Thermal correlation of the spin-½ Heisenberg antiferromagnet in a field on the square lattice at T = 10

The infinite square lattice has a site at each integer (x,y). Bonds join sites that differ by (1,0) or (0,1). Each site has Pauli matrices σ = (X, Y, Z), and H is the sum of σᵢ·σⱼ over bonds and −Zᵢ over sites. Bound ⟨Z₁Z₂⟩, where spin 1 is on the site at (0,0) and spin 2 is on the site at (1,0), in any equilibrium state at temperature T = 10 that has all of H's symmetries.

Bounds are rounded outwards (lower ones down, upper ones up), unless marked "about". Gaps come from the printed numbers.

In equilibrium no local operator a can lower the free energy, which gives the energy–entropy balance ⟨a†[H,a]⟩/T ≥ ⟨a†a⟩ ln(⟨a†a⟩/⟨aa†⟩). The right side is convex, and so at least its tangent (1 + t)⟨a†a⟩ − c⟨aa†⟩ whenever c ≥ eᵗ.

Number the nearby sites 3 = (−1,0), 4 = (0,1), 5 = (0,−1), 6 = (2,0), 7 = (1,1), 8 = (1,−1). Then [H, X₁] = −2iZ₁Y₂ − 2iZ₁Y₃ + 2iY₁Z₂ + 2iY₁Z₃ − 2iZ₁Y₄ − 2iZ₁Y₅ + 2iY₁Z₄ + 2iY₁Z₅ − 2iY₁ and [H, Z₁] = −2iY₁X₂ − 2iY₁X₃ + 2iX₁Y₂ + 2iX₁Y₃ − 2iY₁X₄ − 2iY₁X₅ + 2iX₁Y₄ + 2iX₁Y₅, and so on. Symmetry, with complex conjugation, reduces the averages needed below to m₁ = ⟨Z₁Z₂⟩, m₂ = ⟨X₁X₂⟩, m₃ = ⟨X₂X₃⟩, m₄ = ⟨X₂X₄⟩, m₅ = ⟨Z₂Z₃⟩, m₆ = ⟨Z₂Z₄⟩, m₇ = ⟨Z₁⟩, m₈ = ⟨X₁X₂Z₃⟩, m₉ = ⟨X₁X₂Z₄⟩, m₁₀ = ⟨Z₁X₂X₃⟩ and m₁₁ = ⟨Z₁X₂X₄⟩. Each inequality is scaled to whole numbers.

For a lower bound:
a = X₂ + X₁ + iY₁Z₂ + iZ₁Y₂ has ⟨a†a⟩ = 4 − 4m₁ + 8m₂, ⟨aa†⟩ = 4 + 4m₁ and ⟨a†[H,a]⟩ = −24m₁ − 48m₂ − 16m₃ − 32m₄ + 8m₅ + 16m₆, and with t = 1/2, c = 5/3 gives 5 + 77m₁ − 126m₂ − 12m₃ − 24m₄ + 6m₅ + 12m₆ ≥ 0.
a = X₂ − X₁ − iY₁Z₂ + iZ₁Y₂ has ⟨a†a⟩ = 4 − 4m₁ − 8m₂, ⟨aa†⟩ = 4 + 4m₁ and ⟨a†[H,a]⟩ = 16 − 40m₁ − 80m₂ + 16m₃ + 32m₄ + 8m₅ + 16m₆, and with t = 1, c = 11/4 gives 23 + 75m₁ + 40m₂ + 8m₃ + 16m₄ + 4m₅ + 8m₆ ≥ 0.
The positive operator (1 − X₂X₄)(1 − Y₂Y₄) gives 1 − 2m₄ − m₆ ≥ 0.
The positive operator (1 − X₂X₃)(1 − Y₂Y₃) gives 1 − 2m₃ − m₅ ≥ 0.
Added with weights 5, 16, 66, 33, these make 492 + 1585m₁ + 10m₂ + 2m₃ + 4m₄ + 61m₅ + 122m₆ ≥ 0. As no m exceeds 1 in size, m₁ ≥ −691/1585, about −0.436.

For an upper bound:
a = X₁X₂ + Y₁Y₂ has ⟨a†a⟩ = 2 − 2m₁, ⟨aa†⟩ = 2 − 2m₁ and ⟨a†[H,a]⟩ = −24m₁ − 24m₂ + 8m₅ + 16m₆, and with t = 0, c = 1 gives −3m₁ − 3m₂ + m₅ + 2m₆ ≥ 0.
a = X₂ − X₁Z₂ + iY₁ − iZ₁Y₂ has ⟨a†a⟩ = 4 + 4m₁, ⟨aa†⟩ = 4 − 4m₁ and ⟨a†[H,a]⟩ = −8 − 32m₁ − 48m₂ − 8m₅ − 16m₆, and with t = 0, c = 1 gives −1 − 14m₁ − 6m₂ − m₅ − 2m₆ ≥ 0.
a = X₂ − iY₂ − X₁ + iY₁ has ⟨a†a⟩ = 4 − 4m₂ + 4m₇, ⟨aa†⟩ = 4 − 4m₂ − 4m₇ and ⟨a†[H,a]⟩ = 8 − 40m₁ − 48m₂ − 32m₇ + 8m₈ + 16m₉ − 8m₁₀ − 16m₁₁, and with t = 1/8, c = 17/15 gives 25 − 120m₁ − 145m₂ − 367m₇ + 24m₈ + 48m₉ − 24m₁₀ − 48m₁₁ ≥ 0.
a = X₂ − iY₂ + X₁ − iY₁ has ⟨a†a⟩ = 4 + 4m₂ + 4m₇, ⟨aa†⟩ = 4 + 4m₂ − 4m₇ and ⟨a†[H,a]⟩ = 8 − 24m₁ − 16m₂ − 16m₇ − 8m₈ − 16m₉ + 8m₁₀ + 16m₁₁, and with t = 1/4, c = 9/7 gives 33 − 84m₁ − 51m₂ − 411m₇ − 28m₈ − 56m₉ + 28m₁₀ + 56m₁₁ ≥ 0.
a = X₂ + X₁ − iY₁Z₂ − iZ₁Y₂ has ⟨a†a⟩ = 4 + 4m₁, ⟨aa†⟩ = 4 − 4m₁ + 8m₂ and ⟨a†[H,a]⟩ = −24m₁ − 48m₂ − 8m₅ − 16m₆ + 16m₇, and with t = 1/4, c = 9/7 gives 5 − 439m₁ + 192m₂ − 28m₅ − 56m₆ + 56m₇ ≥ 0.
Added with weights 494, 133, 1, 1, 13, these make −10 − 9255m₁ + 20m₂ − 3m₅ − 6m₆ − 50m₇ − 4m₈ − 8m₉ + 4m₁₀ + 8m₁₁ ≥ 0. As no m exceeds 1 in size, m₁ ≤ 31/3085, about 0.010.

Imposing this for every a on k connected sites, at 12 equally spaced t up to ±0.6875, with stationarity and positive density matrices on k + 1 sites, is a semidefinite program. Gaps are relative to the size of the last interval's midpoint, −0.133.
k | shapes of k sites | unknown averages | m₁ ≥ | m₁ ≤ | gap | time
1 | 1 | 3 | −1.000 | 0.338 | 1006% | 0.06 s
2 | 1 | 13 | −0.383 | −0.009 | 281% | 0.1 s
3 | 2 | 75 | −0.234 | −0.031 | 153% | 2 s

At k = 3, the range is [−1.000, 1.000] without the balance inequalities, [−0.743, −0.025] with only the negative t, [−0.235, −0.029] with only the positive t, and [−0.239, −0.029] with four t up to ±0.5625. Leaving out stationarity changes neither end by as much as 0.001. At other temperatures, with the t spaced to suit, it is [−0.032, −0.019] at T = 40, [−0.079, −0.030] at T = 20, [−0.627, 0.004] at T = 5 and [−0.879, 0.055] at T = 5/2.